Bounds from closed walks for the Hubbard model on the body-centred cubic lattice at n = 1

Spin-½ electrons move on an infinite three-dimensional lattice. The bond vectors, in the lattice basis, are (1,0,0), (0,1,0), (0,0,1), (1,1,1). Each site has eight bonds.

  H = −Σ_bonds t T_ij + Σ_sites U d_i,

with T_ij = Σ_σ (c†_iσ c_jσ + h.c.), n_i = n_i↑ + n_i↓ and d_i = n_i↑ n_i↓. Here t = 1 and U = 6. There is n = 1 electron per site, and e is the ground-state energy per site. What do closed walks prove about e and ⟨d⟩?

Bounds are rounded outwards (lower ones down, upper ones up). Gaps come from the printed bounds.

The Langer–Mattis bound. The lattice is bipartite, so averaging over particle–hole conjugation makes every ⟨n_iσ⟩ = ½. Then b_iσ = (2n_i,−σ − 1)c_iσ has {b, b†} = 1 and ⟨{c, b†}⟩ = 0, so c and b obey Pauli's principle as two orbitals would. Since d = (c†b + b†c)/4 + n_σ/2, H is quadratic in them apart from U/4 per site, and a level ε of the hopping matrix gives the block [[ε, 0.75], [0.75, 0]] for each spin. Filling the negative levels gives
  e ≥ 1.5 − avg √(ε² + 2.25),
where avg is the mean over that matrix's spectrum. The Fermi sea in a staggered magnetic field ±Δ has ⟨d_i⟩ = ¼ − m_i², m_i being its staggered shift of ⟨n_i↑⟩. With |U|m² ≥ 2Δm − Δ²/|U|,
  e ≤ 1.5 + Δ²/6 − avg √(ε² + Δ²).

The band is ε = −2 cos k₁ − 2 cos k₂ − 2 cos k₃ − 2 cos(k₁ + k₂ + k₃). Let w count the walks of j steps to each site. Then Σw², averaged over the start, is M_2j = avg ε^2j.
  From the origin, by j:
    1: 1 on (−1,−1,−1), (−1,0,0), (0,−1,0), (0,0,−1), (0,0,1), (0,1,0), (1,0,0), (1,1,1). Σw² = 8.
    2: 8 on (0,0,0); 4 on 6 sites; 2 on 12 sites; 1 on 8 sites. Σw² = 216.
    3: 27 on 8 sites; 9 on 24 sites; 3 on 24 sites; 1 on 8 sites. Σw² = 8000.
    4: 216 on (0,0,0); 144 on 6 sites; 96 on 12 sites; 64 on 8 sites; 36 on 6 sites; 24 on 24 sites; 16 on 24 sites; 6 on 12 sites; 4 on 24 sites; 1 on 8 sites. Σw² = 343000.
    5: 1000 on 8 sites; 500 on 24 sites; 250 on 24 sites; 125 on 8 sites; 100 on 24 sites; 50 on 48 sites; 25 on 24 sites; 10 on 24 sites; 5 on 24 sites; 1 on 8 sites. Σw² = 16003008.
    6: 8000 on (0,0,0); 6000 on 6 sites; 4500 on 12 sites; 3375 on 8 sites; 2400 on 6 sites; 1800 on 24 sites; 1350 on 24 sites; 720 on 12 sites; 540 on 24 sites; 400 on 6 sites; 300 on 24 sites; 225 on 24 sites; 216 on 8 sites; 120 on 24 sites; 90 on 48 sites; 36 on 24 sites; 20 on 12 sites; 15 on 24 sites; 6 on 24 sites; 1 on 8 sites. Σw² = 788889024.
So M_2 = 8, M_4 = 216, M_6 = 8000, M_8 = 343000, M_10 = 16003008 and M_12 = 788889024.

In x = ε², the square root has negative even derivatives and positive odd ones. So Gauss's quadrature overestimates its mean, and Radau's, with an extra node at x = 0, underestimates it.
  One Gauss node, at M_2: e ≥ 1.5 − √(8 + 2.25) ≥ −1.7016.
  One Radau node, at M_4/M_2 = 27 with weight M_2²/M_4 = 8/27, and Δ = 2.5: 1.5 + 25/24 − (19/27) × 2.5 − (8/27)√(27 + 6.25) gives e ≤ −0.9261.
More nodes are zeros of the orthogonal polynomials P_(j+1) = εP_j − a_j P_(j−1), with a_j = 8, 19, 271/19, 89161/5149, ≈15.008, ≈16.834. Numbers marked ≈ are rounded from exact fractions, which the later steps use. An equation with ≈ has rounded coefficients, and the nodes solve the exact one. Each sum is of weight × square root, and its bound is certified from unrounded values.
  Gauss, to M_6: 19x² − 784x + 2168 = 0 at 2.98061 and 38.28255; 0.85782 × 2.28705 + 0.14218 × 6.36652 ≈ 2.86707, so e ≥ −1.3671.
  Radau, to M_8, Δ = 2.4: 271x² − 15875x + 157625 = 0 at 12.669121 and 45.910215; 0.565653 × 2.400000 + 0.359223 × 4.292915 + 0.075124 × 7.188200 ≈ 3.439687, so e ≤ −0.9796.
  Gauss, to M_10: x³ − 73.588x² + 1200.9x − 1712.5 ≈ 0 at 1.574685, 21.551970 and 50.460945; 0.744848 × 1.955680 + 0.209212 × 4.878726 + 0.045940 × 7.260230 ≈ 2.810907, so e ≥ −1.3110.
  Radau, to M_12, Δ = 2.3: x³ − 90.422x² + 2187.1x − 11504 ≈ 0 at 7.26891, 29.49501 and 53.65806; 0.48145 × 2.30000 + 0.36027 × 3.54386 + 0.12878 × 5.89788 + 0.02950 × 7.67776 ≈ 3.37010, so e ≤ −0.9884.
Walks of 16 steps give −1.2966 ≤ e ≤ −0.9902, and of 24 steps give −1.2907 ≤ e ≤ −0.9908, and of 32 steps give −1.2900 ≤ e ≤ −0.9908, in 0.2 s. By Radau's rule the lower formula is at most −1.2897.

Anderson's bound instead spreads one cell of H − μN over equivalent terms of an operator h on the sites 000 001 011 101 111 112, numbered from 1, and takes its lowest level over all particle numbers. Sites are named by position, so 100 is the site at (1,0,0). The best weights, at μ = 3, round to
  h = −4(T_12 + T_15 + T_23 + T_24 + T_26 + T_35 + T_45 + T_56)/8 + 6(d_2 + d_5)/2 − 3(n_2 + n_5)/2.
With 0, 1, 2, … electrons the lowest levels are about 0.00, −2.35, −4.35, −4.962, −4.962, −4.962, −4.962, −4.962, −4.962, −4.962, −4.35, −2.35, 0.00. The proved minimum gives e ≥ −4.9617 + 3 = −1.9617.
Below, U varies, and the best bounds' gap is relative to |upper bound|.
U | Langer–Mattis | cluster | upper bound | gap
1.5 | −1.7965 | −2.5662 | −1.6835 | 6.7%
3 | −1.5847 | −2.3378 | −1.3938 | 14%
6 | −1.2900 | −1.9617 | −0.9908 | 30%
12 | −0.9308 | −1.4389 | −0.5995 | 55%
24 | −0.5801 | −0.8723 | −0.3231 | 80%
The cluster is better in no row. At large U the two formulas tend to −16/|U| and −8/|U|.

Thus, at U = 6, −1.2900 ≤ e ≤ −0.9908. The lower bound comes from walks of 32 steps, by a separate certificate that is not shown. Since e is concave in U with slope ⟨d⟩, the chord to U = 24 gives ⟨d⟩ ≥ (−0.5801 + 0.9908)/18 ≥ 0.022, and that to U = 1.5 gives ⟨d⟩ ≤ (−0.9908 + 1.7965)/4.5 ≤ 0.180. Uncertified, the lower formula's slope is 0.080.